A lower bound on the ²S energy of Hf⁶³⁺ from three moments of the distance between electrons

In Hf⁶³⁺, N = 9 electrons move around a fixed nucleus of charge Z = 72. In atomic units their nonrelativistic Hamiltonian is H = Σ h_i + Σ 1/r_ij, with h = −½∇² − Z/r and the second sum over the 36 pairs. We bound E, the lowest energy with total spin S = 1/2, orbital angular momentum L = 0 and even parity, in the continuum and not just in a basis set. H conserves those and the z components of S and L, so we fix them all. States and levels of H always mean those of this sector. Working is shown rounded, but the final bounds have been verified in interval arithmetic from the exact integrals. Bounds on E are rounded outwards, and the windows between them come from the printed numbers. Some other working uses unrounded values, so its last digits may not match, and a number printed as zero may only be small.

Shells and pairs
The levels of h are −Z²/2n², which is −2592 for the K shell (1s) and −648 for the L shell (2s and 2p). Call everything orthogonal to them external, or X. There h ≥ −Z²/18 = −288. The lowest occupation of the shells is K²L⁷, with a one-electron energy of −(15/8)Z² = −9720. Its only ²S term comes from the configuration 1s² 2s 2p⁶.

The mean of any function of r₁₂ in a pair state is a combination of the direct and exchange radial integrals F^k and G^k of its k-th Legendre component. For Z = 1 these are:
integral | r₁₂ | 1/r₁₂ | 1/r₁₂²
F⁰(1s,1s) | 35/16 | 5/8 | 2/3
F⁰(1s,2s) | 1007/162 | 17/81 | 0.09007
G⁰(1s,2s) | −896/19683 | 16/729 | 512/10935
F⁰(1s,2p) | 2549/486 | 59/243 | 0.08833
G¹(1s,2p) | −896/2187 | 112/2187 | 256/3645
F⁰(2s,2s) | 2167/256 | 77/512 | 4/105
F⁰(2s,2p) | 2001/256 | 83/512 | 17/420
G¹(2s,2p) | −837/256 | 45/512 | 3/56
F⁰(2p,2p) | 1815/256 | 93/512 | 11/210
F²(2p,2p) | −165/256 | 45/512 | 2/21

They scale as 1/Z, Z and Z². Here are the pair states at Z = 72, with the mean number of pairs that the ²S term has in each.
pair | number | integrals | ⟨r₁₂⟩ | ⟨1/r₁₂⟩ | ⟨1/r₁₂²⟩
1s² ¹S | 1 | F⁰ | 0.03038 | 45.00 | 3456
1s2s ¹S | 1/2 | F⁰ + G⁰ | 0.08570 | 16.69 | 709.6
1s2s ³S | 3/2 | F⁰ − G⁰ | 0.08697 | 13.53 | 224.2
1s2p ¹P° | 3 | F⁰ + (1/3)G¹ | 0.07095 | 18.71 | 579.3
1s2p ³P° | 9 | F⁰ − (1/3)G¹ | 0.07474 | 16.25 | 336.5
2s² ¹S | 0 | F⁰ | 0.1176 | 10.83 | 197.5
2s2p ¹P° | 3/2 | F⁰ + (1/3)G¹ | 0.09342 | 13.78 | 302.4
2s2p ³P° | 9/2 | F⁰ − (1/3)G¹ | 0.1237 | 9.562 | 117.3
2p² ¹S | 1 | F⁰ + (2/5)F² | 0.09489 | 15.61 | 469.0
2p² ³P | 9 | F⁰ − (1/5)F² | 0.1003 | 11.81 | 172.8
2p² ¹D | 5 | F⁰ + (1/25)F² | 0.09811 | 13.33 | 291.3
The pairs 2s² ¹S and 2p² ¹S have the same symmetry. The element between them, −G¹(2s,2p)/√3, is 0.02622 for r₁₂ and −3.654 for 1/r₁₂.

The upper bound
Summed over the pairs, the repulsion is 45.00 + (1/2)·16.69 + (3/2)·13.53 + 3·18.71 + 9·16.25 + (3/2)·13.78 + (9/2)·9.562 + 15.61 + 9·11.81 + 5·13.33 = 528, so the hydrogenic state has the energy −9192. With Z − q in place of Z in its orbitals, it has −(15/8)(Z² − q²) + 7.338(Z − q). That is least at q = 1.96, and gives E ≤ −9198. Hydrogenic orbitals with the separate charges 71.5 for 1s, 69.8 for 2s and 68.3 for 2p, made orthogonal in order of n, give E ≤ −9202.

A first lower bound
Bazley's inequality says that 1/r₁₂ ≥ Π(Π r₁₂ Π)⁻¹Π for any projector Π on pair states. For each pair we may choose Π according to where the other electrons are, since that commutes with everything that acts on the pair. Take Π to project on the KK, KL or LL pair states, whichever makes the number of K electrons 2. The resulting Hamiltonian conserves the occupation of the shells. With two K electrons, each pair within the K and L shells keeps a repulsion of 1/⟨r₁₂⟩. The exception is 2s² ¹S with 2p² ¹S, whose 2 × 2 matrix has to be inverted. That gives them 9.064 and 11.23, with −2.504 between them. All other pairs keep nothing.

In K²L⁷ the repulsion kept is 32.91 + (1/2)·11.67 + (3/2)·11.50 + 3·14.09 + 9·13.38 + (3/2)·10.70 + (9/2)·8.084 + 11.23 + 9·9.974 + 5·10.19 = 423, which gives an energy of −9297. In K²L⁶X, the K and L electrons must have spin 0 or 1. Of such terms, 1s² 2s² 2p⁴ ³P keeps the least repulsion, 32.91 + 11.67 + 3·11.50 + 2·14.09 + 6·13.38 + 9.064 + 2·10.70 + 6·8.084 + (1/3)·11.23 + 4·9.974 + (5/3)·10.19 = 327. In the same way, each other occupation that occurs in the sector has a floor under its energy.
occupation | one-electron energy ≥ | lowest term | repulsion kept | floor
K²L⁶X | −9360 | 1s² 2s² 2p⁴ ³P | 327 | −9033
K²L⁵X² | −9000 | 1s² 2s² 2p³ ⁴S° | 252 | −8748
KL⁸ | −7776 | – | 0 | −7776
KL⁷X | −7416 | – | 0 | −7416
KL⁶X² | −7056 | – | 0 | −7056
L⁸X | −5472 | – | 0 | −5472
L⁷X² | −5112 | – | 0 | −5112
Of the remaining occupations that symmetry doesn't rule out, K²L⁴X³ has the lowest floor, −8453.
Every floor is higher, so E ≥ −9297.

Spending the spare energy
The other occupations have energy to spare, and we can trade it for more repulsion in the lowest one. Write V = 1/r₁₂, W = Π(Π r₁₂ Π)⁻¹Π and Q = 1 − Π. Bazley's inequality loses Δ = ΠVΠ − W. For any operator Y, expanding (1 − r₁₂Y)†V(1 − r₁₂Y) ≥ 0 gives V ≥ Y + Y† − Y†r₁₂Y. With Y = (1 − τ)W + τVΠ, that is V ≥ ΠVΠ − (1 − τ)²Δ + τ(QVΠ + ΠVQ). The last term takes the pair out of Π, and we remove it by completing a square with any κ > 0:
V ≥ ΠVΠ − (1 − τ)²Δ − τ²σ²/κ − κQ, where σ² = ΠV²Π − (ΠVΠ)².
The best τ is Δκ/(Δκ + σ²), which recovers τΔ. In return, a pair that is outside Π now attracts with strength κ. We use this only where the other electrons' shells are those of K²L⁷ less a pair in Π, with its own κ and τ for KK, KL and LL pairs, and keep Bazley's inequality elsewhere.

For example, 1s2p ³P° has Δ = 16.25 − 1/0.07474 = 2.87 and σ² = 336.5 − 16.25² = 72.4. For small κ a class of pairs recovers about κΔ²/σ². Summed over the pairs:
pairs | Δ | σ² | Δ²/σ²
KK | 12.1 | 1431 | 0.10
KL | 45.3 | 1616 | 1.3
LL | 47.9 | 1364 | 1.7

Each other occupation pays for every pair whose removal leaves the same shells as removing a pair from K²L⁷. Its spare energy, the height of its floor above −9297, has to cover both that payment and the gain in the bound.
occupation | spare energy | payment
K²L⁶X | 264 | 2κ_KL + 6κ_LL
K²L⁵X² | 549 | κ_LL
KL⁸ | 1521 | 8κ_KK + 28κ_KL
KL⁷X | 1881 | κ_KK + 7κ_KL
KL⁶X² | 2241 | κ_KL
L⁸X | 3825 | 8κ_KK
L⁷X² | 4185 | κ_KK

The occupation with the least to spare for each payment is K²L⁶X. A unit of its spare energy buys at first 1.3/2 = 0.63 from KL pairs or 1.7/6 = 0.28 from LL pairs. It pays nothing for KK pairs, so only the other occupations limit κ_KK. We optimize the prices in several forms, to two digits, and note which occupation has the least left over.
form | κ_KK | κ_KL | κ_LL | least left over | gain
all equal | 27 | 27 | 27 | K²L⁶X | 45
only KK pairs | 180 | 0 | 0 | KL⁸ | 7
only KK and KL pairs | 25 | 46 | 0 | KL⁸ | 28
only KK and LL pairs | 180 | 0 | 38 | K²L⁶X | 35
all free | 61 | 35 | 24 | K²L⁶X | 48

The proof
KK pairs: σ²/κ is 1431/61 = 23.5, so take τ = 0.34 ≈ 12.1/(12.1 + 23.5). The loss is 0.66²·12.1 + 0.34²·23.5 = 7.98.
KL pairs: σ²/κ is 1616/35 = 46.2, so take τ = 0.50 ≈ 45.3/(45.3 + 46.2). The loss is 0.50²·45.3 + 0.50²·46.2 = 22.9.
LL pairs: σ²/κ is 1364/24 = 56.8, so take τ = 0.46 ≈ 47.9/(47.9 + 56.8). The loss is 0.54²·47.9 + 0.46²·56.8 = 26.0.
So K²L⁷ keeps a repulsion of 528 − 57 = 471, for an energy of −9249. After paying, the lowest other floors are −9033 − 2·35 − 6·24 = −9247 for K²L⁶X, −7776 − 8·61 − 28·35 = −9244 for KL⁸ and −8748 − 24 = −8772 for K²L⁵X².

Result
−9249 ≤ E ≤ −9202. The window of 47 is 8.9% of the hydrogenic state's repulsion, where Bazley's inequality alone left 95.